Consistent marginals for a spin-½ Heisenberg strip with four sites, one triangle and two pendant spins per cell

Each cell n ∈ ℤ has spins aₙ, bₙ, cₙ and dₙ of length ½ (ħ = 1), and

H = Σₙ [aₙ·bₙ + aₙ·cₙ + cₙ·aₙ₊₁ + aₙ·aₙ₊₁ + cₙ·dₙ].

Bound the ground-state energy per cell, e, by requiring a cluster's density matrix to look translation invariant.

Gaps and percentages come from the printed, rounded numbers, unless stated otherwise.

On the consecutive sites a₁, b₁, c₁, d₁, a₂, b₂, c₂, d₂ (written a₁…d₂), sharing each term equally among its copies gives

K = (1/2) (a₁·b₁ + a₂·b₂ + a₁·c₁ + a₂·c₂ + c₁·d₁ + c₂·d₂) + c₁·a₂ + a₁·a₂,

whose translates add up to H. The lowest sectors of K begin at −1.916 for total spin 0 (14 multiplets), −1.723 for 1 (28) and −1.253 for 2 (20). So e ≥ −1.916 (bounds are verified and rounded outwards). Averaged over translations, the true state has the same reduced density matrix (marginal) on a₁…d₁ and a₂…d₂, and minimizing ⟨K⟩ under that condition raises the bound to −1.812. To see what matters, each row below requires one more operator to have the same mean on all its copies in the cluster. Each was picked for its gain and simplicity, from up to 13 tried at that step.

operator | copies' means in the previous optimal density matrix | e ≥ | part of the full gain so far | lost if only this row is dropped (from unrounded values)
aₙ·bₙ | −0.62, −0.46 | −1.866 | 48% | 25%
aₙ·dₙ | −0.02, 0.12 | −1.853 | 61% | 20%
(aₙ·dₙ)(bₙ·cₙ) | 0.061, 0.113 | −1.819 | 93% | 39%
bₙ·dₙ | −0.047, −0.114 | −1.812 | 100% | 7%

The multipliers of these conditions add terms that cancel between translates. Rounded, they give the certificate

K′ = a₂·b₂ + 0.5 a₁·c₁ + 0.5 a₂·c₂ + c₁·a₂ + a₁·a₂ + 0.5 c₁·d₁ + 0.5 c₂·d₂ − 0.4 a₁·d₁ + 0.4 a₂·d₂ − 1.5 (a₁·d₁)(b₁·c₁) + 1.5 (a₂·d₂)(b₂·c₂) + 0.2 b₁·d₁ − 0.2 b₂·d₂.

The lowest sectors of K′ begin at −1.815 for total spin 0, −1.807 for 1 and −1.744 for 2. So e ≥ −1.815. The last row's −1.812 uses the multipliers before rounding, in a separate certificate.

Matrix-product states of bond dimension χ give e ≤ −1.580 (χ = 2), −1.700 (χ = 4), −1.7408 (χ = 8) and −1.7410 (χ = 16 to 32). The best product state found has −0.8750, so the correlation energy is about 0.8660. The table's three lower bounds impose no condition, equal means for the terms of H, and equal marginals. The gap from the third to −1.7410 is given relative to the correlation energy.

best cluster tried of each length | states | no condition | terms of H | marginals | gap | time
a₁…a₂ | 32 | −1.869 | −1.869 | −1.869 | 15% | 0.05 s
a₁…b₂ | 64 | −1.850 | −1.850 | −1.850 | 13% | 0.07 s
a₁…c₂ | 128 | −1.930 | −1.838 | −1.836 | 11% | 0.07 s
a₁…d₂ | 256 | −1.916 | −1.838 | −1.812 | 8.2% | 0.1 s
a₁…a₃ | 512 | −1.805 | −1.757 | −1.752 | 1.3% | 0.2 s
d₁…a₄ | 1024 | −1.805 | −1.757 | −1.7485 | 0.87% | 0.3 s
a₁…c₃ | 2048 | −1.841 | −1.756 | −1.7471 | 0.70% | 1 s
b₁…a₄ | 4096 | −1.807 | −1.756 | −1.7439 | 0.33% | 6 s

Hence −1.7439 ≤ e ≤ −1.7410. The lower bound comes from the marginals on b₁…a₄, by a separate certificate that is not printed. On b₁…a₄, operators outside H close 81% of the gap left at −1.756.

uncertified mean | optimum on 8 spins | on 12 | trial state
aₙ·bₙ | −0.560 | −0.629 | −0.634
aₙ·cₙ | −0.081 | −0.140 | −0.146
cₙ·aₙ₊₁ | −0.084 | −0.140 | −0.146
aₙ·aₙ₊₁ | −0.370 | −0.146 | −0.131
cₙ·dₙ | −0.717 | −0.689 | −0.685
aₙ·dₙ | 0.066 | 0.111 | 0.115
(aₙ·dₙ)(bₙ·cₙ) | 0.086 | 0.091 | 0.091
bₙ·dₙ | −0.081 | −0.141 | −0.145

The optimum has entropy 0.07 bits on a₁…d₂ but 1.06 on a₁…d₁, a drop that no translation-invariant state can have. On b₁…a₄ the drop is 0.43 bits.